Chiral XY chain with a biquadratic coupling in the potential 0.2(1 − cos 3x)

An infinite classical chain has planar spins at angles xᵢ, and H = Σ [W(xᵢ₊₁ − xᵢ) + V(xᵢ)], with W(d) = 1 − cos(d − a) + 0.2(1 − cos 2d) and V(x) = 0.2(1 − cos 3x). Bound the least energy per site, E₀, over all configurations and mean twists, for a = 45°, 70°, 85°, 120°, 145° and 175°.

Bounds are rounded outwards (lower ones down, upper ones up) after allowing for numerical error, so even a round value can move by one in the last place. Gaps come from the printed bounds.

Give the link from x to y the energy W(y − x) + (V(x) + V(y))/2 + u(y) − u(x). For any bounded u the last two terms telescope, so the cheapest link bounds E₀ from below. The symmetry (x, y) → (−y, −x) allows an odd u, so take u = Σ bₘ sin 3mx, with m = 1 to n. A linear program chooses the bₘ, and interval arithmetic on a refined grid, with a bound on the curvature between its points, proves each minimum. By periodicity only |y − x − a| ≤ π matters.

For a = 45°, the trial state, from a search of periodic ones, takes x = 3°, 12.3°, 34.9°, 85.1°, 107.7°, 117° and repeats 120° further on, a mean step of 20°. It gives E₀ ≤ 0.28663, while states with mean steps of 17.1° and 24° lie 0.032% and 0.64% higher (such comparisons use unrounded energies, and omit rivals with periods over 7 sites, which can lie closer or slightly lower). With u = 0 a cheapest link runs from about −10° to 10°, and changes sin 3x by 1.0, which a chain cannot do on average. Percentages are relative to the upper bound.

n | bₘ | lower bound | gap
0 | – | 0.167 | 42%
1 | 0.117 | 0.2601 | 9.3%
2 | 0.1201, 0.0246 | 0.28245 | 1.5%
3 | 0.1208, 0.0213, 0.0049 | 0.28498 | 0.58%
5 | not listed | 0.28633 | 0.10%

For a = 70°, the trial state takes x = 18.3°, 101.7° and repeats 120° further on, a mean step of 60°. It gives E₀ ≤ 0.44965, while states with mean steps of 51.4° and 48° lie 0.54% and 0.78% higher. With u = 0 a cheapest link runs from about −17° to 17°, and changes sin 3x by 1.6.

n | bₘ | lower bound | gap
0 | – | 0.3901 | 13%
1 | 0.0326 | 0.4384 | 2.5%
2 | 0.0185, 0.0142 | 0.44563 | 0.89%
3 | 0.0333, −0.0021, 0.0130 | 0.44897 | 0.15%

For a = 85°, the trial state takes x = 0° and repeats 120° further on, a mean step of 120°. It gives E₀ ≤ 0.48085, while states with mean steps of 102.9° and 100° lie 1.6% and 1.8% higher. With u = 0 a cheapest link runs from about 9° to 111°, and changes sin 3x by −0.91.

n | bₘ | lower bound | gap
0 | – | 0.4481 | 6.8%
1 | −0.044 | 0.47536 | 1.1%
2 | −0.014, −0.030 | 0.48083 | 0.0042%

For a = 120°, the trial state takes x = 0° and repeats 120° further on, a mean step of 120°. It gives E₀ ≤ 0.30001, while states with mean steps of 137.1° and 140° lie 18% and 21% higher. With u = 0 a cheapest link runs from about −128° to 8°, and changes sin 3x by 0.81.

n | bₘ | lower bound | gap
0 | – | 0.2490 | 17%
1 | 0.12 | 0.29991 | 0.033%

For a = 145°, the trial state takes x = 0°, 152.9°, 327.1° and repeats 480° further on, a mean step of 160°. It gives E₀ ≤ 0.25889, while states with mean steps of 154.3° and 150° lie 1.9% and 5.0% higher. With u = 0 a cheapest link runs from about −136° to 16°, and changes sin 3x by 1.5.

n | bₘ | lower bound | gap
0 | – | 0.1617 | 38%
1 | 0.059 | 0.2428 | 6.2%
2 | 0.05506, 0.01041 | 0.25858 | 0.12%

For a = 175°, the trial state takes x = 25.3°, 214.7° and repeats 360° further on, a mean step of 180°. It gives E₀ ≤ 0.17913, while states with mean steps of 171.4° and 168° lie 9.6% and 17% higher. With u = 0 a cheapest link runs from about −144° to 24°, and changes sin 3x by 1.9.

n | bₘ | lower bound | gap
0 | – | 0.1629 | 9.1%
1 | 0.0073 | 0.17681 | 1.3%
2 | 0.001, 0.013 | 0.17898 | 0.084%

The lower bounds took 3 s.